Energy bounds for the spin-½ Ising–Heisenberg chain with silver-mean bonds

An infinite chain has spins Sₙ of length ½ (ħ = 1). A bond of type A adds 0.25 SᶻₙSᶻₙ₊₁ to H, and one of type B adds Sₙ·Sₙ₊₁. The letters are those of the infinite word that A → AAB, B → A generates. Bound the ground-state energy per site, e.

Bounds are rounded outwards (lower ones down, upper ones up). Gaps come from the printed bounds.

The word begins AABAABAAABAABAAABAABAABA. The letter counts transform by [[2, 1], [1, 0]], with leading eigenvalue 1 + √2, so A and B have frequencies √2/2 and (2 − √2)/2. Counting longer words in the substituted ones gives theirs likewise. Share each term equally among the windows of three spins that hold it. H is the sum of the windows' operators, so e is at least the mean of their lowest levels.

bonds | frequency | operator | lowest level
AA | −1 + √2 | 0.125 Sᶻ₁Sᶻ₂ + 0.125 Sᶻ₂Sᶻ₃ | −0.0625
AB | (2 − √2)/2 | 0.125 Sᶻ₁Sᶻ₂ + 0.5 S₂·S₃ | −(4 + √65)/32 ≈ −0.3769
BA | (2 − √2)/2 | 0.5 S₁·S₂ + 0.125 Sᶻ₂Sᶻ₃ | −(4 + √65)/32 ≈ −0.3769

So e ≥ −0.2467.

On four spins equal shares give −0.2418. Shares may depend on the word, if they still add up along the chain. These optimized and rounded ones do better:

bonds | frequency | operator | lowest level
AAA | (−4 + 3√2)/2 | 0.25 Sᶻ₂Sᶻ₃ | −0.0625
AAB | (2 − √2)/2 | 0.15 Sᶻ₂Sᶻ₃ + 0.3 S₃·S₄ | −(6 + 3√17)/80 ≈ −0.229616
ABA | (2 − √2)/2 | 0.1 Sᶻ₁Sᶻ₂ + 0.4 S₂·S₃ + 0.1 Sᶻ₃Sᶻ₄ | −(2 + √17)/20 ≈ −0.306155
BAA | (2 − √2)/2 | 0.3 S₁·S₂ + 0.15 Sᶻ₂Sᶻ₃ | −(6 + 3√17)/80 ≈ −0.229616

So e ≥ −0.23176.

From above, cut the chain into blocks in symmetrized ground states, so that cut bonds average to zero. For example, open blocks have ground energies −0.063 for A, −0.750 for B, −0.188 for AAA, −0.816 for AAB and −0.765 for ABA. Optimized cuts give e ≤ −0.2272 for blocks of up to 2 spins, −0.2287 for 4, −0.2296 for 6, −0.2301 for 8, −0.2305 for 10, −0.2307 for 12 and −0.23088 for 14. With up to six, the main blocks are ABAA (35% of the spins), BAAAB (30%) and BAABA (30%). After 8 substitutions A and B become blocks of 1393 and 577 spins that tile the chain with the frequencies of A and B. On them, matrix-product states of bond dimension 16 have energies of at most −322.82 and −133.08, so the mean energy over the mean length gives e ≤ −0.23158.

In the optimized lower bounds below, each window may pass to the next any operator on their common spins, which can beat the shares printed above. A gap is the distance to −0.23158, as a fraction of |e| ≈ 0.23158.

spins | words | equal shares | gap | optimized | gap | time
3 | 3 | −0.2467 | 6.5% | −0.2467 | 6.5% | 0.1 s
4 | 4 | −0.2418 | 4.4% | −0.23176 | 0.078% | 0.2 s
5 | 5 | −0.2393 | 3.3% | −0.23176 | 0.078% | 0.3 s
6 | 6 | −0.2378 | 2.7% | −0.23176 | 0.078% | 0.6 s
7 | 7 | −0.2368 | 2.3% | −0.23176 | 0.078% | 5 s

Hence −0.23176 ≤ e ≤ −0.23158.